The spin of six strongly repelling electrons on a seven-site cluster with 14 bonds

The seven sites have one orbital each, and the 14 bonds are 1–2–…–7, 1–4, 1–5, 1–6, 2–6, 2–7, 3–5, 3–6 and 4–6. The Hamiltonian is H = −Σ tᵢⱼhᵢⱼ + U Σ nᵢ↑nᵢ↓, where hᵢⱼ = Σσ (c†ᵢσ cⱼσ + h.c.) hops along a bond. The hopping tᵢⱼ is −0.5 on 6–7, and −1 on the other bonds.

This finite Hubbard model holds six electrons, and E(S) is its lowest energy with total spin S. Which spin does the ground state have at large U, and from which U on can that be proved?

Each U that suffices for the proof is rounded up, as are bounds marked ≤, and any U up to which a trial state wins is rounded down. Ratios and percentages come from the printed numbers.

The one-electron levels are −2.2930, −1.2788, −1, −0.6010, 0, 1.0265 and 4.1463. The fully polarized state fills the lowest six, for an energy of −4.1463 at any U. There is one hole, and the product of the matrix elements −t is positive around every loop, so Nagaoka's theorem puts that state among the lowest at U = ∞. Let T be the hopping, P project on states with no doubly occupied site, and Q = 1 − P. At U = ∞ only PTP is left.

S | multiplets in P | in Q | lowest of T | lowest of PTP
0 | 35 | 455 | −9.1436 | −3.4168
1 | 63 | 525 | −8.7446 | −3.8114
2 | 35 | 105 | −7.4658 | −4.1032
3 | 7 | 0 | −4.1463 | −4.1463

The septet wins at U = ∞, and since that state feels no repulsion, its energy E* ≈ −4.1463 is an upper bound at every U. For another spin, let γ be the height of PTP above E*, and κ the depth of T below E*, so that Q(H − E*)Q ≥ U − κ. With B = QTP, the Schur complement shows that this spin lies above E* once U > κ + ‖B(PTP − E*)⁻¹B†‖, and more crudely once U > κ + ‖B‖²/γ. For S = 2 the crude value is about 3.3195 + 17.56/0.0431. Keeping all of QHQ gives the exact U at which the spin passes E*. Each value is rounded up and verified (0.4 s in all), and covers every larger U.

S | κ | γ | ‖B‖² | U that suffices: crude | with the resolvent | with all of QHQ
0 | 4.9973 | 0.7295 | 26.53 | 41.4 | 18.6 | 12.5
1 | 4.5983 | 0.3349 | 24.08 | 76.6 | 25.5 | 19.8
2 | 3.3195 | 0.0431 | 17.56 | 411 | 65 | 60.7

So the ground state is a septet for every U ≥ 60.7. The crude test asks for 6.8 times that, and the resolvent for 1.07 times. Trial states show where full polarization fails. Moving the top electron to the lowest orbital with its spin reversed gains 3.3195, and costs U times the double occupancy Σ⟨nᵢ↑⟩⟨nᵢ↓⟩ = 2×0.8438×0.2384 + 0.5356×0.2865 + 2×0.7077×0.0920 + 0.7605×0.0005 + 0.6008×0.0522 ≈ 0.718. A Gutzwiller factor g on the doubly occupied amplitudes trades one for the other.

g | ⟨T⟩ − E* ≤ | double occupancy ≤ | beats E* for U <
1 | −3.3194 | 0.71776 | 4.62
0.7 | −3.1381 | 0.55478 | 5.65
0.5 | −2.6276 | 0.38866 | 6.76
0.3 | −1.5145 | 0.18625 | 8.13
0.2 | −0.6899 | 0.09233 | 7.47
0.1 | 0.2561 | 0.02480 | never

The best state with one reversed spin beats E* up to U = 60.6. The threshold for full polarization therefore lies between 60.6 and 60.7. The table's best Gutzwiller state gets to 13% of the latter. Uncertified values of E(S) − E*, for the spins that depend on U, are:

U | S = 0 | S = 1 | S = 2
2 | −2.499 | −2.590 | −2.082
5 | −0.984 | −1.113 | −1.037
10 | −0.170 | −0.330 | −0.419
20 | 0.272 | 0.005 | −0.115
50 | 0.544 | 0.203 | −0.010
100 | 0.637 | 0.269 | 0.017
200 | 0.683 | 0.302 | 0.030

Other electron numbers N < 7 go the same way.

N | E* | other S | κ | γ | ‖B‖² | U with the resolvent | with all of QHQ
2 | −3.6060 (S = 0) | 1 | −0.0342 | 0.0342 | 0.00 | 0 | 0
3 | −4.7133 (S = 1/2) | 3/2 | −0.1415 | 0.1415 | 0.00 | 0 | 0
4 | −5.3916 (S = 1) | 0 | 1.7520 | 0.3137 | 23.30 | 19.2 | 14.4
4 | the same | 2 | −0.2188 | 0.2188 | 0.00 | 0 | 0
5 | −5.2063 (S = 3/2) | 1/2 | 2.9373 | 0.0998 | 25.07 | 59.2 | 54
5 | the same | 5/2 | −0.0335 | 0.0335 | 0.00 | 0 | 0